Free energy of the three-state Potts antiferromagnet in a field on the triangular lattice

The infinite triangular lattice has a site at each integer (x,y). Bonds join sites that differ by (1,0), (0,1) or (1,−1). Each site has a colour a, b or c. δᵢⱼ is 1 for equal colours, uᵢ is 1 for colour a, and both are otherwise 0. The Boltzmann weight has a factor (2/3)^δᵢⱼ for each bond and (3/4)^uᵢ for each site. Z sums these weights on a box of N sites with free boundaries. Bound p = lim (ln Z)/N, which is −βf per site.

Bounds are rounded outwards (lower ones down, upper ones up). Gaps and percentages come from the printed numbers, unless stated otherwise.

Give the states a, b, c independent probabilities (5/17, 6/17, 6/17) on every site. By Gibbs–Bogoliubov, p is at least any state's entropy plus its mean log weight, here 1.09508 + 1.00692 ln(2/3) + (5/17) ln(3/4), so p ≥ 0.6021.

Order the sites by y, then x, and write the weight as a product of one factor W per site, which depends on that site and on a few earlier ones, its shield. Summing over the last site turns its W into a number R(shield), and so on backwards, so each site multiplies Z by between min R and max R. Moving a positive factor from some sites in one W to their translates in another leaves p unchanged, and can make R more even. Site 0 is the origin, and its shield is the first k of 1, 2, … = (−1,0), (1,−1), (0,−1), (2,−1), (3,−1), (−2,0), (4,−1), (−3,0). Shield states are listed up to exchanging b and c.

With nothing moved, only the sites that interact with site 0 matter.
W = (2/3)^(δ₀₁ + δ₀₂ + δ₀₃) · (3/4)^u₀, so R(aaa) = 2/9 + 2 = 20/9, R(aab) = R(aba) = R(baa) = 1/3 + 2/3 + 1 = 2, R(abb) = R(bab) = R(bba) = 1/2 + 4/9 + 1 = 35/18, R(abc) = R(bac) = R(bca) = 1/2 + 2×2/3 = 11/6, R(bbb) = 3/4 + 8/27 + 1 = 221/108, R(bbc) = R(bcb) = R(bcc) = 3/4 + 4/9 + 2/3 = 67/36.
Hence 11/6 ≤ e^p ≤ 20/9, and 0.606 ≤ p ≤ 0.799.

At k = 3, move factors from 1,3 to 0,2; 2,3 to 0,1; 1 to 0; 2 to 0 and 3 to 0.
W = (2/3)^(δ₀₁ + δ₀₂ + δ₀₃) · (3/4)^u₀ · (21/20)^(δ₀₁ + δ₀₂ − δ₁₃ − δ₂₃) · (42/41)^(2u₀ − u₁ − u₂) · (34/33)^(u₀ − u₃), so R(aaa) = 1.900, R(aab) = 1.967, R(aba) = R(baa) = 0.341 + 0.632 + 0.902 = 1.875, R(abb) = R(bab) = 1.891, R(abc) = R(bac) = 1.888, R(bba) = 0.5247 + 0.4756 + 0.9706 ≈ 1.971, R(bbb) = 1.939, R(bbc) = 1.968, R(bca) = 1.884, R(bcb) = R(bcc) = 1.883.
Hence, rounding outwards, 1.875 ≤ e^p ≤ 1.971, and 0.628 ≤ p ≤ 0.679.

Next, arbitrary moved factors are optimized for each side separately, the lower one by a local search. The upper bound is then the Markov entropy decomposition, which replaces the entropy per site by that of a site given its shield. Gaps are relative to Δ = p − 0.5973, the gain over uniformly random states, which is 0.0502 at the midpoint of the best bounds.
k | shield states | p ≥ | p ≤ | gap/Δ | time
3 | 14 | 0.633 | 0.673 | 80% | 0.2 s
4 | 41 | 0.6444 | 0.6511 | 13% | 0.2 s
5 | 122 | 0.6444 | 0.6495 | 10% | 0.2 s
6 | 365 | 0.64713 | 0.64779 | 1.3% | 0.4 s
7 | 1,094 | 0.64727 | 0.64777 | 1.0% | 1 s
8 | 3,281 | 0.647450 | 0.647505 | 0.11% | 6 s

Adding (−3,0) at k = 8 divides the gap by 9.1, while adding (3,−1) at k = 5 removes 24% of it. The Bethe approximation, 0.6543, lies 14% of Δ above the best upper bound. At k = 6, the upper bound is 0.799 with nothing moved, 0.7404 with one-site factors, 0.64957 with pairs, 0.64782 with triples and 0.64779 with four-site factors, as with all factors. Leaving one site that doesn't interact with site 0 out of the k = 6 shield raises the unrounded upper bound by these shares of Δ: (2,−1) 46%, (3,−1) 2.2%, (−2,0) 3.4%.

The local distribution that attains the k = 8 upper bound has, uncertified, ⟨δᵢⱼ⟩ = 0.267 and ⟨uᵢ⟩ = 0.299, against 0.336 and 0.294 in the product state. With the weight (3/4)^(uᵢ) changed to w^(uᵢ), w = 25/34 gives p ≤ 0.641599 and w = 153/200 gives p ≤ 0.653457. As p is convex in ln w, with slope ⟨uᵢ⟩, chords to p ≥ 0.647450 prove 0.2954 ≤ ⟨uᵢ⟩ ≤ 0.3034, averaged over sites.